Ground-state bootstrap of a soft mode with two components

On the whole of ℝ², with ħ = 1, H = ½(p_x² + p_y²) + V and
  V = −0.5(x² + y²) − 0.1(x² + y²)² + 0.5x²y² + 0.5(x² + y²)³.
Bound the ground energy E₀ on both sides.

Bounds, including derived ones, are rounded outwards (lower ones down, upper ones up). Widths and growth factors come from the printed numbers, and keep two significant digits.

Expanded, V = 0.5x⁶ + 1.5x⁴y² + 1.5x²y⁴ + 0.5y⁶ − 0.1x⁴ + 0.3x²y² − 0.1y⁴ − 0.5x² − 0.5y². The ground state is invariant under y → −y, x → −x and (x, y) → (y, x). The partial derivatives of V are
  V_x = 3x⁵ + 6x³y² + 3xy⁴ − 0.4x³ + 0.6xy² − x
  V_y = 3x⁴y + 6x²y³ + 3y⁵ + 0.6x²y − 0.4y³ − y
Stationarity, ⟨[H, O]⟩ = 0, gives
  O = xp_x: ⟨p_x²⟩ = 3⟨x⁶⟩ + 6⟨x⁴y²⟩ + 3⟨x²y⁴⟩ − 0.4⟨x⁴⟩ + 0.6⟨x²y²⟩ − ⟨x²⟩
So E₀ = ⟨ε⟩, with ε = 2x⁶ + 6x⁴y² + 6x²y⁴ + 2y⁶ − 0.3x⁴ + 0.9x²y² − 0.3y⁴ − x² − y².

Every state has ⟨O†O⟩ ≥ 0, and the ground state also has ⟨O†[H, O]⟩ ≥ 0, as O cannot lower its energy. For O = ∂_x + W, with a polynomial W, these are ⟨P⟩ ≥ 0 and ⟨N⟩ ≥ 0, where
  P = xV_x + W² − W_x, N = ½V_xx − 2WV_x + 0.5|∇W|², and likewise in the other variables.

From below:
  O = ∂_x + 0.94x + 0.62x³ + 0.77xy²: P₁ = 3.3844x⁶ + 6.9548x⁴y² + 3.5929x²y⁴ + 0.7656x⁴ + 2.0476x²y² − 1.9764x² − 0.77y² − 0.94
  O = ∂_y + 0.94y + 0.77x²y + 0.62y³: P₂ = 3.5929x⁴y² + 6.9548x²y⁴ + 3.3844y⁶ + 2.0476x²y² + 0.7656y⁴ − 0.77x² − 1.9764y² − 0.94
  ε − 0.5P₁ − 0.5P₂ = 0.3078x⁶ + 0.72615x⁴y² + 0.72615x²y⁴ + 0.3078y⁶ − 0.6828x⁴ − 1.1476x²y² − 0.6828y⁴ + 0.3732x² + 0.3732y² + 0.94
This equals 0.926 + Σ vᵀGv, where the positive pivots of G's Gaussian elimination show that it is a sum of squares:
  v = (y², x², 1), G = [0.0092, 0.0062, −0.0094; 0.0062, 0.0092, −0.0094; −0.0094, −0.0094, 0.014], pivots ≈ 0.0092, 0.0050, 0.0025
  v = (xy², x³, x), G = [0.21815, 0.253575, −0.29; 0.253575, 0.3078, −0.346; −0.29, −0.346, 0.392], pivots ≈ 0.22, 0.013, 4.0×10⁻⁴
  v = (y³, x²y, y), G = [0.3078, 0.254, −0.346; 0.254, 0.219, −0.29; −0.346, −0.29, 0.392], pivots ≈ 0.31, 0.0094, 9.3×10⁻⁴
Hence E₀ ≥ 0.926.

From above:
  O = ∂_x + 3.4x: N₃ = −20.4x⁶ − 40.8x⁴y² − 20.4x²y⁴ + 10.22x⁴ + 4.92x²y² + 1.5y⁴ + 6.2x² + 0.3y² + 5.28
  O = ∂_y + 3.4y: N₄ = −20.4x⁴y² − 40.8x²y⁴ − 20.4y⁶ + 1.5x⁴ + 4.92x²y² + 10.22y⁴ + 0.3x² + 6.2y² + 5.28
  −ε − 0.13N₃ − 0.13N₄ = 0.652x⁶ + 1.956x⁴y² + 1.956x²y⁴ + 0.652y⁶ − 1.2236x⁴ − 2.1792x²y² − 1.2236y⁴ + 0.155x² + 0.155y² − 1.3728
This equals −1.85 + Σ vᵀGv:
  v = (y², x², 1), G = [0.3244, 0.3224, −0.3835; 0.3224, 0.3244, −0.3835; −0.3835, −0.3835, 0.4772], pivots ≈ 0.32, 0.0040, 0.022
  v = (xy², x³, x), G = [0.774, 0.591, −0.706; 0.591, 0.652, −0.774; −0.706, −0.774, 0.922], pivots ≈ 0.77, 0.20, 0.0031
  v = (y³, x²y, y), G = [0.652, 0.591, −0.774; 0.591, 0.774, −0.706; −0.774, −0.706, 0.922], pivots ≈ 0.65, 0.24, 0.0031
Hence E₀ ≤ 1.85.

Give weight 1 to x and y and weight 3 to each momentum. Both conditions, for all O up to a total weight, and stationarity, for products of two such O, form a semidefinite program in the moments. Its least and greatest ⟨H⟩ bound E₀, and its duals are checked exactly. The width between the bounds is relative to the zero-point energy, E₀ − min V ≈ 1.23.

constraints | free moments | lower | upper | width | seconds
⟨V⟩ with position moments only | 5 | −0.2300 | none | — | 0.02
weight 3, without ⟨O†[H, O]⟩ ≥ 0 | 5 | 0.935 | none | — | 0.03
weight 3 (12 operators) | 7 | 0.935 | 1.55 | 0.50 | 0.06
weight 4 (21 operators) | 12 | 0.967 | 1.019 | 0.042 | 0.1
weight 5 (33 operators) | 18 | 0.9998 | 1.0045 | 0.0038 | 0.1
weight 6 (51 operators) | 24 | 1.002198 | 1.002361 | 1.3×10⁻⁴ | 0.2
weight 7 (75 operators) | 33 | 1.00227891 | 1.00227907 | 1.3×10⁻⁷ | 0.5

Trial states give E₀ ≤ 1.031 (Hartree product) and E₀ ≤ 1.00227900 (44 oscillator states a variable). The bootstrap's upper bound passes the first at weight 4.

With constraints left out at weight 5, each bound's distance from the opposite end of the best interval, [1.00227891, 1.00227900], grows by the factor in brackets:

restriction | lower | upper
momenta appear in no product | 0.9937 (×3.5) | 1.52 (×230)
no O above weight 3 mixes variables | 0.985 (×7.0) | 1.22 (×98)
⟨O†O⟩ only without momenta | 0.39 (×250) | 1.15 (×67)
⟨O†[H, O]⟩ ≥ 0 only to weight 4, stationarity kept | 0.9998 (×1.0) | 1.017 (×6.6)
⟨O†O⟩ only to weight 4 | 0.971 (×13) | 1.017 (×6.6)

The same constraints bound other means. The further columns are uncertified.

mean of | certified at weight 5 | a loose optimum at weight 3, without ⟨O†[H, O]⟩ ≥ 0 | Hartree product state
x² | [0.2958, 0.2979] | 0.29 | 0.29
x²y² | [0.0742, 0.0756] | 0.082 | 0.082
x⁴ | [0.2283, 0.2312] | 0.26 | 0.21
p_x² | [0.9047, 0.9077] | 0.86 | 0.92

O = x − 0.1x³ − 0.12xy² has zero mean, ⟨O[H, O]⟩ ≤ 0.3926 and ⟨O²⟩ ≥ 0.2367, so E₁ − E₀ ≤ 1.659 (diagonalization gives 1.652). The variance of x is at least 0.295, so the dipole sum rule makes its polarizability at least 4 × 0.295² ≥ 0.348. The harmonic approximation min V + ½Σω, with min V ≈ −0.230 and ω ≈ 0.80, 2.13, gives 1.235, which is provably too high.